A bulk donor with uniaxial chiral spin–orbit coupling, in a Zeeman field

In effective atomic units, H = ½p² + 0.4(σ_xp_x + σ_yp_y) + ½σ_zp_z − 0.2σ_z − 1/r, with Pauli matrices σ. Enclose E, the lowest level with J_z = L_z + σ_z/2 = 3/2, in the 3D continuum.

Bounds are rounded outwards (lower ones down, upper ones up). Gaps and percentages come from the printed numbers.

Without the attraction, H₀ has the lowest band ½p² − √((0.4p_x)² + (0.4p_y)² + (½p_z − 0.2)²). At its minimum the spin lies along the field, and the energy is E₀ = −0.5²/2 − 0.2 = −0.325.

Absorbing the coupling into a matrix gauge field costs at most (0.16 + 0.16 + 0.25)/2, so the diamagnetic inequality gives E ≥ −0.5 − 0.285 − 0.2 = −0.985. Giving 0.245p² to the attraction puts its lowest level in this sector, n = 2, at −0.125/0.49. Then the band of H₀ − 0.245p² starts at −0.5²/1.02 − 0.2 = −227/510. Together, E ≥ −0.7003. From above, the trial function r e^(−λr) with nℓ, m, spin = 2p, 1, ↑ has ⟨H⟩ = 0.5λ² − 0.5λ − 0.2, and λ = 0.5 gives E ≤ −0.325.

To prove E ≥ ε, show that H − ε has no negative eigenvalue. For a share t of the kinetic energy, write H − ε = [t(p² + λ²)/2 − 1/r] + W. The bracket is diagonal in the Sturmians, which are Coulomb functions with the common exponent λ and ⟨1/r⟩ = 1, here times i^ℓ. Its entries are tλn − 1, with n = radial nodes + ℓ + 1, so only the first few are negative. If W ≥ 0, then W ≥ WP(PWP)⁻¹PW for any projector P (Aronszajn), and with P on a few Sturmians that leaves a finite matrix. For one function φ, with w = ⟨s, Wφ⟩ on each Sturmian s, the determinant changes sign, so that one negative eigenvalue is lifted, if ⟨φ, Wφ⟩ + Σw²/(tλn − 1) < 0. Sturmians left out of a table have w = 0.

Take t = 0.45, λ = 0.9 and ε = −0.61. Then the band of H₀ − 0.225p² starts at −0.5²/1.1 − 0.2 = −47/110. That is at least ε + tλ²/2 = −0.42775, so W ≥ 0. For the single Sturmian φ with nℓ, m, spin = 2p, 1, ↑,
  Wφ = [0.99/r + 0.205 + 0.4(σ_xp_x + σ_yp_y) + ½σ_zp_z − 0.2σ_z]φ.
The table has each operator's element between s and φ at λ = 1. By scaling, w is their sum with the weights 0.205/0.9 ≈ 0.227778, 0.4, 0.5 and −0.2/0.9 ≈ −0.222222, plus 0.99 for s = φ.
s (nℓ, m, spin) | overlap | σ_xp_x + σ_yp_y | σ_zp_z | σ_z | w | tλn − 1 | w²/(tλn − 1)
2p, 1, ↑ | 2 | 0 | 0 | 2 | 1.001 | −0.19 | −5.274
3p, 1, ↑ | −1 | 0 | 0 | −1 | −0.005556 | 0.215 | 1.4e-4
3d, 2, ↓ | 0 | −2 | 0 | 0 | −0.8000 | 0.215 | 2.977
3d, 1, ↑ | 0 | 0 | 1 | 0 | 0.5000 | 0.215 | 1.163
The last column and ⟨φ, Wφ⟩ = 1.001 add up to −0.13 < 0. That lifts the bracket's only negative entry, so E ≥ −0.61.

Now P takes all Sturmians with n ≤ N. The upper bound is Rayleigh–Ritz's in the same shells, with its own λ, and both are checked in interval arithmetic.
N | functions | λ | t | lower | upper | gap/binding | seconds, given λ
2 | 1 | 0.9 | 0.45 | −0.61 | −0.32 | 1.7 | 0.009
3 | 4 | 0.9 | 0.35 | −0.535 | −0.461 | 0.45 | 0.009
4 | 9 | 0.8 | 0.346 | −0.503 | −0.4842 | 0.11 | 0.01
6 | 25 | 0.8 | 0.328 | −0.49148 | −0.49080 | 0.0041 | 0.01
8 | 49 | 0.8 | 0.328 | −0.4911257 | −0.491106 | 1.2e-4 | 0.02
11 | 100 | 0.8 | 0.32 | −0.491116885 | −0.491116802 | 5.0e-7 | 0.02
The binding energy obeys 0.166116802 ≤ E₀ − E ≤ 0.166116885, and relative gaps use its lower end. The earlier lower bounds fall short of the best upper one by 297% (diamagnetic inequality), 126% (shared kinetic energy) and 72% (one-function projection).

Perturbation theory from −1/8 adds −0.2 at first order, and −0.445 (ℓ = 2) at second order. Its total, −0.770, is below the best lower bound by 168% of the binding energy.

Keeping only the lowest angular momenta, at N = 8 and the same λ, with t searched afresh:
max ℓ | its weight in ψ at N = 11 (uncertified) | lower | upper
1 | 0.5001 | −0.62 | −0.32
2 | 0.3705 | −0.530 | −0.466
3 | 0.1036 | −0.5008 | −0.4860
4 | 0.0215 | −0.4925 | −0.49017
5 | 0.0037 | −0.49129 | −0.49095

The best Ritz function's moments (uncertified), with the first trial's in brackets, are ⟨1/r⟩ ≈ 0.317 (0.250), ⟨r⟩ ≈ 3.88 (5.00), ⟨σ_xp_x + σ_yp_y⟩ ≈ −0.251 (0), ⟨σ_zp_z⟩ ≈ −0.415 (0) and ⟨σ_z⟩ ≈ 0.893 (1.00).

Varying a factor on the coupling:
factor | E₀ | binding at least | at most
0.3 | −0.21125 | 0.13019 | 0.13020
0.7 | −0.26125 | 0.14883 | 0.14884
1 | −0.325 | 0.16611 | 0.16612
1.4 | −0.445 | 0.18843 | 0.18844

The sector's lowest level of H + gσ_z is concave in g, and its slope is the mean ⟨σ_z⟩. So the chords between lower bounds at ±g and E ≤ −0.491116802 enclose that mean.
g | lower at g | lower at −g | mean ≥ | ≤
0.06 | −0.438730040 | −0.545583078 | 0.873 | 0.908
0.006 | −0.485767798 | −0.496486224 | 0.8915 | 0.8950
0.0006 | −0.490581049 | −0.491652924 | 0.89292 | 0.89354